Exactly solvable pieces for the spin-1 Heisenberg model on the bilayer Shastry–Sutherland lattice, J = (1, 1, 1/2)

Spins 1 sit on the infinite bilayer Shastry–Sutherland lattice. Its 2D cell has eight sites (A1 to A8), and A2(0,1) is A2 shifted by (0,1) cells. Each cell's 24 bonds form three symmetry classes:
class 1, J₁ = 1: A1–A2, A1–A2(0,1), A1–A3, A1–A3(−1,0), A2–A4, A2–A4(−1,0), A3–A4, A3–A4(0,1), A5–A6, A5–A6(1,0), A5–A8, A5–A8(0,−1), A6–A7, A6–A7(0,−1), A7–A8, A7–A8(−1,0) (in a layer, making separate nets)
class 2, J₂ = 1: A1–A4(−1,1), A2–A3, A5–A7(1,−1), A6–A8 (in a layer, making dimers)
class 3, J₃ = 1/2: A1–A7, A2–A6, A3–A8, A4–A5 (rungs, making dimers)
H = Σ J Sᵢ·Sⱼ counts each bond once, with ħ = 1. Bound the ground-state energy per site, e.

Decimal bounds are rounded outwards (lower ones down, upper ones up). Gaps and percentages come from the printed numbers.

Let cₖ be the mean of ⟨S·S⟩ over class k. The classes have 2, 1/2 and 1/2 bonds per site, so e = 2c₁ + (1/2)c₂ + (1/4)c₃. An operator inequality on a small piece, averaged over its symmetry copies, constrains c₁, c₂ and c₃ in any state. Minimizing e under such constraints gives a lower bound. A piece's sites are numbered as listed, and a sum of spins shares its letter with its quantum number.

Single bonds allow −2 ≤ c₁, c₂, c₃ ≤ 1, so e ≥ −11/2, with the optimum c = (−2, −2, −2).

Stars.
(a) On the five-arm star {A1, A2, A3, A2(0,1), A3(−1,0), A4(−1,1)}, K = S₂+…+S₆ and T = S₁+K give S₁·K = (1/2)T(T+1) − (1/2)K(K+1) − 1, with minimum −6 at (K, T) = (5, 4) (next −5 at (4, 3), then −4 at (3, 2)). Its bonds 1–2, 1–3, 1–4, 1–5 (class 1) and 1–6 (class 2) give 4c₁ + c₂ ≥ −6, which the last optimum's −10 violates.
(b) On the six-arm star {A1, A2, A3, A7, A2(0,1), A3(−1,0), A4(−1,1)}, K = S₂+…+S₇ and T = S₁+K give S₁·K = (1/2)T(T+1) − (1/2)K(K+1) − 1, with minimum −7 at (K, T) = (6, 5) (next −6 at (5, 4), then −5 at (4, 3)). Its bonds 1–2, 1–3, 1–5, 1–6 (class 1), 1–7 (class 2) and 1–4 (class 3) give 4c₁ + c₂ + c₃ ≥ −7, which the last optimum's −12 violates.
By (a) and (b), e = (1/4)(4c₁ + c₂) + (1/4)(4c₁ + c₂ + c₃) ≥ −3/2 − 7/4 = −13/4, now at c = (−5/4, −1, −1).

Simplices.
(c) On the triangle {A1, A2, A3}, T = S₁+S₂+S₃ gives S₁·S₂ + S₁·S₃ + S₂·S₃ = (1/2)T(T+1) − 3, with minimum −3 at T = 0 (next −2 at 1, then 0 at 2). Its bonds 1–2, 1–3 (class 1) and 2–3 (class 2) give 2c₁ + c₂ ≥ −3, which the last optimum's −7/2 violates.
The new optimum also rests on a piece of an earlier kind.
(d) The five-arm star {A1, A2, A3, A7, A2(0,1), A3(−1,0)} has the levels of (a). Its bonds 1–2, 1–3, 1–5, 1–6 (class 1) and 1–4 (class 3) give 4c₁ + c₃ ≥ −6, which the last optimum's −6 just meets.
By (d) and (c), e = (1/4)(4c₁ + c₃) + (1/2)(2c₁ + c₂) ≥ −3/2 − 3/2 = −3, now at c = (−1, −1, −2).

Complete multipartite pieces gain nothing, as c = (−1, −1, −2) still satisfies all 3 inequalities kept for these pieces, which aren't listed here.

Pieces with weighted inner bonds.
(e) On the 6-site piece {A1, A7, A2(0,1), A3(−1,0), A2, A3}, K = S₅+S₆, L = S₂+S₃+S₄+K and T = S₁+L give 2S₁·L + S₅·S₆ = T(T+1) − L(L+1) + (1/2)K(K+1) − 4, with minimum −11 at (K, L, T) = (1, 4, 3) and (2, 5, 4) (next −10 at (0, 3, 2)). Its bonds 1–3, 1–4, 1–5, 1–6 (class 1), 5–6 (class 2) and 1–2 (class 3), counted with their weights, give 8c₁ + c₂ + 2c₃ ≥ −11, which the last optimum's −13 violates.
(f) On the 6-site piece {A1, A2, A3, A4(−1,1), A2(0,1), A3(−1,0)}, K = S₂+S₃, L = S₅+S₆, M = S₄+L, N = K+M and T = S₁+N give 2S₁·N + S₄·L + S₂·S₃ = T(T+1) − N(N+1) + (1/2)M(M+1) − (1/2)L(L+1) + (1/2)K(K+1) − 5, with minimum −10 at (K, L, M, N, T) = (1, 2, 1, 2, 1), (1, 2, 2, 3, 2), (2, 2, 1, 3, 2) and (2, 2, 2, 4, 3) (next −9). Its bonds 1–2, 1–3, 1–5, 1–6, 4–5, 4–6 (class 1) and 1–4, 2–3 (class 2), counted with their weights, give 10c₁ + 3c₂ ≥ −10, which the last optimum's −13 violates.
(g) On the 7-site piece {A1, A7, A2, A3, A4(−1,1), A2(0,1), A3(−1,0)}, K = S₃+S₄, L = S₆+S₇, M = S₅+L, N = S₂+K+M and T = S₁+N give 2S₁·N + S₅·L + S₃·S₄ = T(T+1) − N(N+1) + (1/2)M(M+1) − (1/2)L(L+1) + (1/2)K(K+1) − 5, with minimum −12 at (K, L, M, N, T) = (1, 2, 1, 3, 2), (1, 2, 2, 4, 3), (2, 2, 1, 4, 3) and (2, 2, 2, 5, 4) (next −11). Its bonds 1–3, 1–4, 1–6, 1–7, 5–6, 5–7 (class 1), 1–5, 3–4 (class 2) and 1–2 (class 3), counted with their weights, give 10c₁ + 3c₂ + 2c₃ ≥ −12, which the last optimum's −17 violates.
By (e), (f) and (g), e = (1/14)(8c₁ + c₂ + 2c₃) + (5/56)(10c₁ + 3c₂) + (3/56)(10c₁ + 3c₂ + 2c₃) ≥ −11/14 − 25/28 − 9/14 = −65/28, now at c = (−17/14, 5/7, −1).

Trial states give upper bounds.
Put A2, A3, A5 and A7 down and A1, A4, A6 and A8 up in every cell. Then 16 of 16, 0 of 4 and 4 of 4 bonds are antiparallel, so c = (−1, 1, −1) and e ≤ −7/4 = −1.75.
On each antiparallel bond, with i up and j down, now apply exp(−2iθ SˣᵢSʸⱼ), and write s = sin θ, u = cos θ. These gates commute, and a partner of spin S shortens a site's mean spin by u^(2S). Summing 2S over a site's partners gives m = 10. With g = uᵐ⁻¹, a gated bond's ⟨S·S⟩ is multiplied by gᵢgⱼ + s(gᵢ + gⱼ), and any other's by u^(2S) for each partner that its ends don't share:
  c₁ = −u¹⁸ − 2su⁹
  c₂ = u¹²
  c₃ = −u¹⁸ − 2su⁹
At s = 0.12, c ≈ (−1.10245, 0.91665, −1.10245) and e ≤ −2.0221.

Each row keeps the pieces above it, except in the last column. Gaps run from the exact fractions above to the −2.0221 of the gated state, relative to its magnitude.
pieces added | inequalities kept for these pieces (the strongest for each left side) | e ≥ | gap | e ≥ from these and single bonds
single bonds | 6 | −5.5000 | 172% | −5.5000
stars | 13 | −3.2500 | 61% | −3.2500
simplices | 1 | −3.0000 | 48% | −4.0000
complete multipartite pieces | 3 | −3.0000 | 48% | −4.2500
pieces with weighted inner bonds | 90 | −2.3215 | 15% | −2.3215
The last column also rests on:
  4c₁ ≥ −6, from equal weights on the square {A1, A4, A2, A3} (opposite corners first)
  2c₂ + 2c₃ ≥ −6, from equal weights on the square {A1, A5(−1,1), A7, A4(−1,1)} (opposite corners first)
  for simplices, e = c₁ + (1/4)c₃ + (1/2)(2c₁ + c₂) ≥ −2 − 1/2 − 3/2 = −4
  for complete multipartite pieces, e = (1/4)c₂ + (1/2)(4c₁) + (1/8)(2c₂ + 2c₃) ≥ −1/2 − 3 − 3/4 = −17/4
Of the inequalities kept in all rows together, 98 aren't printed above, as no bound in the table needs them.

So −2.3215 ≤ e ≤ −2.0221. The gated state leaves slack 0.8922 in (e), 1.7255 in (f) and 1.5206 in (g). Multiplied by 1/14, 5/56 and 3/56, that is 21.3%, 51.5% and 27.2% of the gap of 0.2994. With e ≤ −2.0221, single bonds and the lettered inequalities force −1.300 ≤ c₁ ≤ −0.362; c₃ ≤ 0.312.

Varying J₃ alone also uses:
  4c₁ + c₂ + 2c₃ ≥ −7, from weights 2 (1–2, 1–3, 1–4) and 1 (3–4) on the tailed triangle {A1, A7, A2, A3}
  8c₁ + c₂ ≥ −9, from weights 2 (1–2, 1–3, 1–4, 1–5) and 1 (4–5) on the 5-site piece {A1, A2(0,1), A3(−1,0), A2, A3}
The bound is then a broken line:
J₃ | optimal c | e ≥
0 to 6/7 | (−17/14, 5/7, −1) | −29/14 − (1/2)J₃
6/7 to 2 | (−1, 1/2, −7/4) | −7/4 − (7/8)J₃